An exciton in an anisotropic sheet

The reduced masses along x and y are 1 and 5. In effective atomic units H = ½p_x² + 0.1p_y² − 1/r. Enclose E, the third level with even parity under x → −x and odd parity under y → −y, in the 2D continuum.

Bounds are rounded outwards (lower ones down, upper ones up). Gaps and percentages come from the printed numbers.

Lowering every inverse mass to 0.2 leaves a Coulomb level with n = 7/2, so E ≥ −1/(2·0.2·3.5²) ≥ −0.2041.

To prove E ≥ ε, show that H − ε has at most two negative eigenvalues. For a share t of the kinetic energy, write H − ε = [t(p² + λ²)/2 − 1/r] + W. The bracket is diagonal in the Sturmians, which are Coulomb functions with the common exponent λ and ⟨1/r⟩ = 1. Its entries are tλn − 1, with n = radial nodes + |m| + ½, so only the first few are negative. W is a sum of squares ‖Xψ‖². Projecting each Xψ on a few Sturmians can only lower it, and leaves a finite matrix (Bazley–Fox).

Take t = 0.2, λ = 1.3 and ε = −0.1691, so that W = 0.4p_x² + 0.0001. Drop the last term, which is positive. Let c₁ to c₁₂ be ψ's coefficients on (n, abs(m)) = (3/2, 1), (5/2, 1), (7/2, 1), (7/2, 3), (9/2, 1), (9/2, 3), (11/2, 1), (11/2, 3), (11/2, 5), (13/2, 1), (13/2, 3), (13/2, 5). The bracket is nonnegative on all others, and on these it gives
  −0.61c₁² − 0.35c₂² − 0.09c₃² − 0.09c₄² + 0.17c₅² + 0.17c₆² + 0.43c₇² + 0.43c₈² + 0.43c₉² + 0.69c₁₀² + 0.69c₁₁² + 0.69c₁₂².
Projected on n ≤ 11/2, the term in p_x² adds
  0.1922(c₁ + (65√3/207)c₂ − (7√6/207)c₃ − 1.497c₄ − (√10/23)c₅ − (2√70/23)c₆ − 0.2058c₇ − 0.4446c₈ − (5√21/207)c₁₀ − (√210/69)c₁₁)²
  + 0.2449(c₂ + (11√2/26)c₃ + 0.1545c₄ − (3√30/65)c₅ − (6√210/65)c₆ − (11√5/65)c₇ − 0.8175c₈ − (√7/13)c₁₀ − (3√70/65)c₁₁)²
  + 0.2750(c₃ + (√15/15)c₄ + (7√15/55)c₅ + (√105/55)c₆ − (√10/5)c₇ − (2√105/15)c₈ − (√14/11)c₁₀ − (6√35/55)c₁₁)²
  + 0.4449(c₄ + (9√7/77)c₆ − (√7/14)c₈ − (3√35/14)c₉ − (3√21/154)c₁₁ − 0.3822c₁₂)²
  + 0.2482(c₅ + (√7/7)c₆ − (√210/21)c₁₀ − (2√21/7)c₁₁)²
  + 0.4255(c₆ − (√3/6)c₁₁ − (√55/6)c₁₂)².
The sum has the diagonal −0.418, −0.0482, 0.274, 0.810, 0.504, 1.22, 0.583, 1.16, 1.15, 0.853, 1.31, 1.41. Eliminating c₁₂ down to c₁ gives the pivots 1.41, 1.29, 0.779, 1.11, 1.05, 0.485, 0.899, 0.328, 0.481, 0.018, −0.286, −0.584. With only two negative pivots, E ≥ −0.1691.

Now every square is projected on n ≤ N + 1 and abs(m) ≤ max abs(m) + 1. The upper bound is Rayleigh–Ritz's on n ≤ N, with its own λ, and both are checked in interval arithmetic.
N | max abs(m) | functions | λ | t | lower | upper | gap/binding | seconds, given λ
7/2 | 3 | 4 | 1.3 | 0.2 | −0.170 | −0.104 | 0.47 | 0.03
11/2 | 5 | 9 | 1.3 | 0.18 | −0.154 | −0.129 | 0.18 | 0.04
15/2 | 7 | 16 | 1.5 | 0.12 | −0.1459 | −0.1373 | 0.061 | 0.03
21/2 | 10 | 30 | 2 | 0.07 | −0.14130 | −0.13982 | 0.011 | 0.04
29/2 | 11 | 54 | 2 | 0.07 | −0.14054 | −0.140292 | 0.0018 | 0.04
41/2 | 13 | 98 | 2.5 | 0.044 | −0.140384 | −0.1403540 | 2.1e-4 | 0.05
57/2 | 16 | 168 | 3 | 0.031 | −0.1403660 | −0.14036231 | 2.6e-5 | 0.08
81/2 | 20 | 310 | 4 | 0.017 | −0.14036357 | −0.14036316 | 2.9e-6 | 0.2
113/2 | 25 | 572 | 5 | 0.011 | −0.140363305 | −0.140363246 | 4.2e-7 | 1
The binding energy obeys 0.140363246 ≤ −E ≤ 0.140363305, and relative gaps use its lower end. The earlier lower bounds fall short of the best upper one by 45% (heaviest mass) and 20% (the worked projection).

At N = 57/2 and ε = −0.1403660, W = 0.4845p_x² + 0.0845p_y² + 0.000866. Without the term in p_x², the bound is −0.43; without p_y², the bound is −0.56.

Keeping only the lowest angular momenta, at N = 57/2 and the same λ, with t searched afresh:
max abs(m) | its weight in ψ at N = 113/2 (uncertified) | lower | upper
1 | 0.8447 | −0.28 | −0.102
3 | 0.1285 | −0.203 | −0.1312
5 | 0.0232 | −0.158 | −0.1386
7 | 0.0032 | −0.14066 | −0.14007
9 | 3.9e-4 | −0.140408 | −0.140317

The best Ritz function's moments (uncertified) are ⟨1/r⟩ ≈ 0.281, ⟨x²⟩ ≈ 8.06, ⟨y²⟩ ≈ 21.6, ⟨p_x²⟩ ≈ 0.0709 and ⟨p_y²⟩ ≈ 1.05.

Other levels, bounded the same way:
sector | level | lower | upper | level − E ≥ | ≤
even in x, even in y | 1 | −4.2011 | −4.1981 | −4.0608 | −4.0577
odd in x, even in y | 1 | −0.30861 | −0.30859 | −0.16825 | −0.16822
odd in x, odd in y | 1 | −0.15855 | −0.15854 | −0.01819 | −0.01817
even in x, odd in y | 1 | −0.68359 | −0.68358 | −0.54323 | −0.54321

Varying the mass along y:
mass along y | binding at least | at most
1.5 | 0.05581 | 0.05582
3.5 | 0.10725 | 0.10726
5 | 0.14036 | 0.14037
7 | 0.18004 | 0.18006